Moment hierarchy for the spin-1 Heisenberg model on a bond-depleted simple cubic lattice, J = (1, 0.2, 1)

Spins 1 sit on an infinite simple cubic lattice with 1/12 of its bonds removed. Its 3D cell has four sites (A1, A2, B1, B2), and B2(−1,0,0) is B2 shifted by (−1,0,0) cells. Each cell's eleven bonds form three symmetry classes:
class 1, J₁ = 1: A1–B2, A1–B2(−1,0,0), A1–B2(0,−1,0), A1–B2(−1,−1,0), A2–B1, A2–B1(1,0,0), A2–B1(0,1,0), A2–B1(1,1,0) (making sheets)
class 2, J₂ = 0.2: A1–A2(0,0,1) (making dimers)
class 3, J₃ = 1: A1–B1, A2–B2 (making dimers)
H = Σ J Sᵢ·Sⱼ counts each bond once, with ħ = 1. Bound the ground-state energy per site, e.

Bounds and proved ranges are rounded outwards (lower ends down, upper ends up), and a tiny safety margin can shift even round values. Gaps and percentages come from the printed numbers.

Let c₁, c₂, c₃ be the means of ⟨S·S⟩ over each class. Then e = 2c₁ + 0.05 c₂ + 0.5 c₃. Squares give a first bound. Their four-spin terms cancel by S×S = iS, and an unbonded pair is given its extreme S·S.
Let S be A1's spin, and L₁ the sum over B2, B2(−1,0,0), B2(0,−1,0), B2(−1,−1,0), L₂ the spin of A2(0,0,1) and L₃ the spin of B1. For U = −6.1 S − L₁ − 0.1 L₂ − L₃ + iS×(L₁ + 0.1 L₂ + L₃) and V = 6.1 + S·(L₁ + 0.1 L₂ + L₃),
  0 ≤ U†·U + V² = 111.63 + 33.6 S·L₁ + 3.63 S·L₂ + 33.6 S·L₃ + 3L₁² + 0.6 L₁·L₂ + 6L₁·L₃ + 0.03 L₂² + 0.6 L₂·L₃ + 3L₃².
On average S·L₁ = 4c₁, S·L₂ = c₂, S·L₃ = c₃, L₁² ≤ 20, L₁·L₂ ≤ 4, L₁·L₃ ≤ 4, L₂² = 2, L₂·L₃ ≤ 1 and L₃² = 2, so 134.4 c₁ + 3.63 c₂ + 33.6 c₃ ≥ −204.69.
Multiplying by 0.01488 gives e ≥ −3.04579 + R, with the remainder R = 0.00013 c₁ − 0.00402 c₂ + 0.00004 c₃ (rounded away from zero). Since c₁ ≥ −2, c₂ ≤ 1 and c₃ ≥ −2, R ≥ −0.00436. So e ≥ −3.0502.

Any state bounds e from above. These repeat a unit along the given cell vectors, perhaps with commuting or disjoint gates on top, so that interval arithmetic can evaluate them on the infinite lattice.
optimized unit | repeated by | e ≤
eight unentangled spins | (1,1,2) (1,0,0) (0,1,0) | −2.55 + 10⁻⁶
eight spins with 22 commuting gates exp(−iθSᶻSᶻ), one a bond, in local axes | (1,1,2) (1,0,0) (0,1,0) | −2.8078
two 8-site clusters | (1,1,0) (1,−1,0) (0,1,2) | −2.7207
two 8-site clusters joined by four 3-site and two 2-site gates | (1,1,2) (1,1,0) (1,−1,0) | −2.7825

The matrix ⟨P†Q⟩ over any list of operators is positive semidefinite in every state. A ground state averaged over symmetries keeps its energy, so entries can be equated under translations and 16 point operations, and many vanish or coincide by spin symmetries and time reversal. Optimizing over the remaining entries, or moments, is a semidefinite program, whose dual certificate is verified in interval arithmetic. Lists are centred on A1 and B1, with 1 included, and reach is the sum of an operator's sites' distances from the centre, in bonds. For example, with A1, B2, A2(0,0,1) as sites 0 to 2, the matrix's real part, summed over components, includes
P \ Q | S₀ | S₁ | S₂ | iS₀×S₁ | iS₀×S₂
S₀ | 2 | c₁ | c₂ | −c₁ | −c₂
S₁ | c₁ | 2 | ⟨S₁·S₂⟩ | c₁ | 0
S₂ | c₂ | ⟨S₁·S₂⟩ | 2 | 0 | c₂
iS₀×S₁ | −c₁ | c₁ | 0 | 4 − c₁ − ⟨(S₀·S₁)²⟩ | 2⟨S₁·S₂⟩ − Re⟨(S₀·S₁)(S₀·S₂)⟩
iS₀×S₂ | −c₂ | 0 | c₂ | 2⟨S₁·S₂⟩ − Re⟨(S₀·S₁)(S₀·S₂)⟩ | 4 − c₂ − ⟨(S₀·S₂)²⟩

rung | operators added (how many at each centre) | moments | e ≥ | relative gap to −2.8078 | uncertified c₁, c₂, c₃ | seconds
1 | Sᵢ to reach 1 (7+6) | 11 | −5.1001 | 82% | −2.00, −2.00, −2.00 | <0.1
2 | Sᵢ to reach 3 (60+61) | 104 | −5.1001 | 82% | −2.00, −2.00, −2.00 | <0.1
3 | Sᵢ·Sⱼ on bonds to reach 3 (31+30) | 190 | −5.1001 | 82% | −2.00, −2.00, −2.00 | 0.1
4 | Sᵢ×Sⱼ on bonds to reach 3 (31+30) | 336 | −2.9703 | 5.8% | −1.17, −0.89, −1.17 | 0.3
5 | rank-2 SᵢSⱼ on bonds to reach 3 (31+30) | 336 | −2.9703 | 5.8% | −1.17, −0.89, −1.17 | 0.3
6 | products of spins two steps apart to reach 2 (96+81) | 968 | −2.9047 | 3.5% | −1.14, −0.82, −1.15 | 1
7 | three-spin products to reach 2 (60+40) | 1219 | −2.9028 | 3.4% | −1.14, −0.82, −1.15 | 2
8 | Sᵢ to reach 5 (223+219); Sᵢ×Sⱼ on bonds to reach 5 (103+95) | 4238 | −2.8861 | 2.8% | −1.14, −0.84, −1.15 | 45
Rank 2 is the symmetric traceless part of the tensor product, and pairs two steps apart get all three products. Three-spin products live on connected triples, as Sᵢ(Sⱼ·Sₖ) and Sᵢ·(Sⱼ×Sₖ). The levels of a two-arm star require c₂ + c₃ ≥ −3, but rungs 1, 2 and 3 have −4.00, −4.00 and −4.00. Rung 4 has −2.06.

Starting from rung 7's −2.9028, each group of operators is either dropped or extended by one shell, and the extensions' gains were used to choose rung 8:
operators | e ≥ if dropped | next reach (how many) | moments | e ≥ if extended
Sᵢ | −3.0474 | 4 (125+122) | 2029 | −2.8937
Sᵢ·Sⱼ on bonds | −2.9263 | 5 (103+95) | 1729 | −2.9028
Sᵢ×Sⱼ on bonds | −2.9817 | 5 (103+95) | 2217 | −2.8942
rank-2 SᵢSⱼ on bonds | −2.9029 | 5 (103+95) | 2727 | −2.9028
products of spins two steps apart | −2.9430 | not run | – | –
three-spin products | −2.9047 | 3 (160+140) | 2552 | −2.9016
Dropping Sᵢ costs most, 0.1446 or 152% of that rung's gap. Of the extensions that were run, that of Sᵢ gains most, 0.0091 or 9.6% of that rung's gap.

Rung 8 raises the −3.0502 worked out above to −2.8861, with a separate certificate that isn't printed. So −2.8861 ≤ e ≤ −2.8078, which is 0.2578 to 0.3361 below the unentangled state's −2.55. Quantum Monte Carlo on 1024 sites at temperature 1/20 gives an uncertified −2.8552 ± 0.0004, 39% of the way from the lower bound to the upper. Minimizing and maximizing a mean under rung 7 and e ≤ −2.8078 bounds it too.
symmetry-averaged mean | rung 8, uncertified | best trial state | proved range
c₁ | −1.135 | −1.104 | −1.187 to −1.027
c₂ | −0.839 | −0.935 | −1.272 to 0.895
c₃ | −1.147 | −1.104 | −1.425 to −0.798
S·S on A1–A2 (2 steps) | 0.927 | not run | 0.659 to 0.997
S·S on A1–A1(1,0,0) (2 steps) | 0.921 | not run | 0.716 to 0.997
S·S on A1–B1(1,0,0) (3 steps) | −0.909 | not run | −1.097 to −0.604
S·S on A1–A2(1,0,1) (3 steps) | −0.818 | not run | not run
S·S on A1–B2(−1,−1,−1) (4 steps) | 0.820 | not run | not run

At other values of the spin S, rung 7 and a state with commuting gates, its repeating unit and angles chosen afresh for each row, give these bounds, beside the rung's uncertified means, all divided by S²:
S | e/S² ≥ | e/S² ≤ | relative gap | c₁ | c₂ | c₃ | S·S on A1–A2
1/2 | −3.2967 | −3.0882 | 6.8% | −1.30 | −0.61 | −1.32 | 0.86
3/2 | −2.7804 | −2.7193 | 2.2% | −1.09 | −0.89 | −1.10 | 0.96
2 | −2.7210 | −2.6760 | 1.7% | −1.07 | −0.92 | −1.07 | 0.97
5/2 | −2.6860 | −2.6503 | 1.3% | −1.06 | −0.93 | −1.06 | 0.97
3 | −2.6629 | −2.6333 | 1.1% | −1.05 | −0.95 | −1.05 | 0.98